A donor beside a square quantum well in a magnetic field

An electron between hard walls at z = 0 and 1 has H = ½(p + A)² − 1/r, with r measured from z = −0.25 on the axis, and A = 2.5(−y, x), in effective atomic units. In the continuum, enclose E, the lowest level with L_z = 0, measured from ½π² + 2.5.

Bounds are rounded outwards (lower ones down, upper ones up), with the costs Δ rounded down, and θ and the lowest K up. Percentages come from the printed bounds, and the one after “at most” is rounded up.

With ρ the distance in the plane, 1/r ≤ 1/ρ, and dropping the diamagnetic term gives the two-dimensional level n = 1/2, E ≥ −2 − 2.5, the last term being B(L_z − 1)/2.

Subband n is sin(nπz). The next six subbands, 2, 3, 4, 5, 6 and 7, cost 3, 8, 15, 24, 35 and 48 times ½π² more than the lowest, or at least Δ = 14.8, 39.4, 74, 118, 172 and 236. Hydrogen's ground state and the diamagnetic inequality give ⟨1/r⟩ ≤ √(2⟨K⟩) for the whole kinetic energy K. The ratio of that bound to K's excess over the threshold falls as K grows. So in the higher subbands it is greatest at their lowest K, about 22.3, where it's √44.6/14.8 ≤ θ = 0.46. So 0.54Δ is left after the attraction. Let V(ρ) be the elements of 1/r from the lowest subband, with V₁ the diagonal one. Keeping that subband alone, the planar well of depth V₁ bounds E from above. Completing a square with each higher subband's remaining cost gives the deeper well W = V₁ + ΣV²/(0.54Δ), which bounds it from below. The table shows three of the V. Its W sums five, unrounded, and charges the rest of the variance to the sixth Δ.
ρ | 1/ρ | V₁ | V to 2 | V to 3 | V to 4 | variance of 1/r | W | 0.6/ρ − 0.77 + 3.125ρ²
0.04 | 25.0 | 1.42 | 0.37 | 0.11 | 0.066 | 0.16 | 1.44 | 14.2
0.06 | 16.7 | 1.42 | 0.37 | 0.11 | 0.065 | 0.15 | 1.44 | 9.24
0.09 | 11.1 | 1.41 | 0.36 | 0.11 | 0.063 | 0.15 | 1.43 | 5.92
0.1 | 10.0 | 1.41 | 0.36 | 0.11 | 0.062 | 0.15 | 1.42 | 5.26
0.2 | 5.00 | 1.36 | 0.32 | 0.086 | 0.048 | 0.11 | 1.37 | 2.36
0.3 | 3.33 | 1.29 | 0.28 | 0.062 | 0.035 | 0.082 | 1.30 | 1.51
0.4 | 2.50 | 1.21 | 0.23 | 0.042 | 0.024 | 0.055 | 1.22 | 1.23
0.6 | 1.67 | 1.06 | 0.15 | 0.016 | 0.012 | 0.024 | 1.06 | 1.36
0.9 | 1.11 | 0.855 | 0.082 | 0.0018 | 0.0051 | 0.0067 | 0.856 | 2.43
1 | 1.00 | 0.800 | 0.067 | 1.9e-4 | 0.0041 | 0.0045 | 0.801 | 2.96
The last column is proved to exceed W, so E ≥ −2.5 + 0.77 − 0.6²/(2·0.5²) ≥ −2.45. The mean squared separation along z is 1·(31/48 − 0.5/π²) ≈ 0.595, so far out V₁ ≈ 1/ρ − 0.298/ρ³.

Fine staircases put V₁'s level between −1.1118 and −1.1044, so E ≤ −1.1044. All the V² add up to the variance of 1/r in the lowest subband, so W's sum can stop after a few terms, with the remainder charged to the next Δ:
terms | next Δ | lower | gap/binding | seconds
0 | 14.8 | −1.1179 | 1.2% | 0.6
1 | 39.4 | −1.1176 | 1.2% | 0.6
2 | 74 | −1.1176 | 1.2% | 0.6
3 | 118 | −1.1176 | 1.2% | 0.6
5 | 236 | −1.1176 | 1.2% | 0.6
So one subband misses at most 1.2% of the binding energy, which is taken at the upper bound. The staircases' own error is 56% of the last gap.

The one-subband state has ⟨ρ⟩ ≈ 0.540 and ⟨V₁⟩ ≈ 1.11, and ⟨V²⟩/Δ is 0.045/14.8 ≈ 0.0030 for 2, 0.0023/39.4 ≈ 5.8e-5 for 3, 7.5e-4/74 ≈ 1.0e-5 for 4, 1.3e-4/118 ≈ 1.1e-6 for 5 and 7.1e-5/172 ≈ 4.1e-7 for 6 (uncertified).

Moving the donor (at the centre only odd n couple):
its z | θ | lower | upper | gap/binding
0.5 | 0.25 | −2.5273 | −2.4720 | 2.2%
0.375 | 0.46 | −2.476 | −2.351 | 5.3%
0.25 | 0.46 | −2.201 | −2.059 | 6.9%
0.125 | 0.46 | −1.8034 | −1.7301 | 4.2%
0 | 0.46 | −1.4898 | −1.4592 | 2.1%
−0.25 | 0.46 | −1.1176 | −1.1044 | 1.2%